An acceptor in a spherical valence band without spin–orbit coupling in an exchange field

The Luttinger parameters are γ₁ = 1 and γ₂ = γ₃ = 0.2. With spin-1 matrices J, in effective atomic units, H = 0.9p² − 0.6(p·J)² − J_z − 1/r. Enclose E, the lowest level with F_z = L_z + J_z = 0 and odd parity, in the 3D continuum.

Bounds are rounded outwards (lower ones down, upper ones up). Gaps and percentages come from the printed numbers.

The bands' inverse masses are 0.6 and 1.8. At p = 0 the states J_z = 1, 0, −1 have energies −1, 0 and 1, so the lowest edge is E₀ = −1. The kinetic energy is ½p·Gp for a 9×9 matrix G, whose symmetric choice has eigenvalues 0 (×3), 1.2 (×5) and 3. The momenta commute, so 0.6iε_abc J_c can be added to G_ab for free, which makes them 0.6 (×8) and 4.2.

The kinetic energy is at least 0.3p², and the sector's lowest Coulomb level has n = 2, so E ≥ −1/(2·0.6·2²) − 1 ≥ −1.2084. From above, the trial function r e^(−λr) with nℓ, m, spin = 2p, −1, 1 has ⟨H⟩ = 0.54λ² − 0.5λ − 1, and λ = 0.46 gives E ≤ −1.1157.

To prove E ≥ ε, show that H − ε has no negative eigenvalue. For a share t of the kinetic energy, write H − ε = [t(p² + λ²)/2 − 1/r] + W. The bracket is diagonal in the Sturmians, which are Coulomb functions with the common exponent λ and ⟨1/r⟩ = 1. Its entries are tλn − 1, with n = radial nodes + ℓ + 1, so only the first few are negative. W is a sum of squares ‖Xψ‖². Projecting each Xψ on a few Sturmians can only lower it, and leaves a finite matrix (Bazley–Fox).

Now every square is projected on n ≤ N + 1 and ℓ ≤ max ℓ + 1. The upper bound is Rayleigh–Ritz's on n ≤ N, with its own λ, and both are checked in interval arithmetic.
N | max ℓ | functions | λ | t | lower | upper | gap/binding | seconds, given λ
2 | 1 | 3 | 0.65 | 0.59 | −1.1296 | −1.1176 | 0.097 | 0.04
3 | 2 | 6 | 0.65 | 0.59 | −1.1254 | −1.1196 | 0.047 | 0.04
4 | 3 | 12 | 0.65 | 0.58 | −1.12444 | −1.12347 | 0.0078 | 0.04
6 | 5 | 27 | 0.65 | 0.58 | −1.124063 | −1.123943 | 9.7e-4 | 0.04
8 | 6 | 45 | 0.65 | 0.58 | −1.124012 | −1.1239872 | 2.0e-4 | 0.05
11 | 7 | 84 | 0.65 | 0.58 | −1.1239980 | −1.12399386 | 3.3e-5 | 0.06
15 | 8 | 132 | 0.65 | 0.586 | −1.12399519 | −1.12399440 | 6.4e-6 | 0.1
21 | 9 | 240 | 0.65 | 0.586 | −1.12399462 | −1.123994468 | 1.2e-6 | 0.2
29 | 11 | 414 | 0.65 | 0.58 | −1.123994509 | −1.123994473 | 2.9e-7 | 0.6
The binding energy obeys 0.123994473 ≤ E₀ − E ≤ 0.123994509, and relative gaps use its lower end. The earlier lower bound falls short of the best upper one by 68% (heaviest mass).

At N = 11 and ε = −1.1239980, W = ½p·(G − 0.58)p + diag(0.001473, 1.001473, 2.001473).

Keeping only the lowest angular momenta, at N = 11 and the same λ, with t searched afresh:
max ℓ | its weight in ψ at N = 29 (uncertified) | lower | upper
1 | 0.9798 | −1.1277 | −1.1201
3 | 0.0199 | −1.124075 | −1.123923
5 | 2.4e-4 | −1.1239988 | −1.1239931

The best Ritz function's moments (uncertified), with the first trial's in brackets, are ⟨1/r⟩ ≈ 0.260 (0.230), ⟨r⟩ ≈ 4.92 (5.43), ⟨p²⟩ ≈ 0.279 (0.212), ⟨J_z⟩ ≈ 0.994 (1.00) and ⟨J_z²⟩ ≈ 0.997 (1.00).

Varying the coefficient of −J_z:
coefficient of −J_z | E₀ | binding at least | at most
0 | 0 | 0.20833 | 0.20834
0.5 | −0.5 | 0.12959 | 0.12960
1 | −1 | 0.12399 | 0.12400
2 | −2 | 0.12107 | 0.12109
4 | −4 | 0.11959 | 0.11960

The sector's lowest level of H + gJ_z is concave in g, and its slope is the mean ⟨J_z⟩. So the chords between lower bounds at ±g and E ≤ −1.123994473 enclose that mean.
g | lower at g | lower at −g | mean ≥ | ≤
0.3 | −0.826435888 | −1.422657561 | 0.9918 | 0.9956
0.03 | −1.094172563 | −1.153826578 | 0.99406 | 0.99441
0.003 | −1.121011845 | −1.126977275 | 0.994209 | 0.994268